Closed walks for free fermions on an infinite stub chain

Each site has one fermion mode, and the number of particles is free. H is the sum of h over all shifts of the site numbers by multiples of 3. Enclose the ground-state energy per cell, e₀, for
  (a) h = (−2c₁†c₂ − c₁†c₃ + c₃†c₄ + h.c.) − c₁†c₁ − c₂†c₂ + c₃†c₃
  (b) h = (−2c₁†c₂ − c₁†c₃ − 2c₃†c₄ + h.c.)

Bounds, including intermediate ones, are rounded outwards (lower ones down, upper ones up). Percentages come from the rounded numbers as printed.

(a) Let T be the one-particle matrix, with traces per cell. Filling its negative levels gives e₀ = (tr T − S)/2, with S = tr |T|. S is bounded through the traces of powers of T, which are sums over closed walks. Here tr T = −1. Applied to each site's unit vector, T, T² and T³ give the nonzero amplitudes (with × marking repeats)
  site 1: {−2, −1 ×2, 1}, {−1 ×2, 4, 7}, {−18, −15, −8, −1, 1 ×3, 2 ×2, 8}
  site 2: {−2, −1}, {−2, 2, 4, 5}, {−18, −13, −2, 2 ×3}
  site 3: {−1, 1 ×2}, {−2, −1 ×2, 2, 3}, {−8, −2, −1 ×3, 1, 2, 3, 8}
Their squared norms add up to tr T² = 7 + 5 + 3 = 15, tr T⁴ = 67 + 49 + 19 = 135 and tr T⁶ = 689 + 509 + 149 = 1347. By Hölder's inequality, √((tr T²)³/tr T⁴) ≤ S ≤ √(n tr T²) for n sites. That is √(15³/135) ≤ S ≤ √(3·15), or 5 ≤ S ≤ 6.7083.

By the rows' sums of absolute values, every level has a size x between 0 and 5. Sum over the levels a polynomial that is nonnegative there, and whose only odd power is x:
  (x − 2)²(5 − x)(x + 9) = −x⁴ + 57x² − 196x + 180, so S ≤ (−135 + 57·15 + 180·3)/196 = 45/7 ≤ 6.4286
  (x² − 4x + 3)²(x² + 8x + 19) = x⁶ − 23x⁴ + 235x² − 384x + 171, so S ≤ (1347 − 23·135 + 235·15 + 171·3)/384 = 95/16 = 5.9375
  x(x − 3)²(5 − x)(11x² + 121x + 384) = −11x⁶ + 518x⁴ − 9531x² + 17280x, so S ≥ (11·1347 − 518·135 + 9531·15)/17280 = 7321/1440 ≥ 5.0840
Finally, e₀ = (−1 − S)/2.

Hence −3.4688 ≤ e₀ ≤ −3.0420, a gap of 17% of the upper bound's depth below the spectrum's mean (at −1/2). A grid of wavevectors gives −3.273 (uncertified).

(b) Here tr T = 0. Applied to each site's unit vector, T, T² and T³ give the nonzero amplitudes
  site 1: {−2 ×2, −1}, {2 ×2, 9}, {−20, −18, −13, −4 ×3, −2}
  site 2: {−2}, {2, 4 ×2}, {−18, −4 ×2}
  site 3: {−2, −1}, {2 ×3, 4, 5}, {−20, −13, −4, −2}
So tr T² = 9 + 4 + 5 = 18, tr T⁴ = 89 + 36 + 53 = 178 and tr T⁶ = 945 + 356 + 589 = 1890. By Hölder's inequality, √(18³/178) ≤ S ≤ √(3·18), or 5.7239 ≤ S ≤ 7.3485.

Now x ≤ 5:
  (x − 2)²(5 − x)(x + 9) = −x⁴ + 57x² − 196x + 180, so S ≤ (−178 + 57·18 + 180·3)/196 = 347/49 ≤ 7.0817
  (x² − 5x + 5)²(x² + 10x + 30) = x⁶ − 35x⁴ + 575x² − 1250x + 750, so S ≤ (1890 − 35·178 + 575·18 + 750·3)/1250 = 6.608
  x(x − 3)²(5 − x)(11x² + 121x + 384) = −11x⁶ + 518x⁴ − 9531x² + 17280x, so S ≥ (11·1890 − 518·178 + 9531·18)/17280 = 6259/1080 ≥ 5.7953
Finally, e₀ = −S/2.

Hence −3.304 ≤ e₀ ≤ −2.8976, a gap of 14% of the upper bound's depth below the spectrum's mean (at 0). A grid of wavevectors gives −2.961.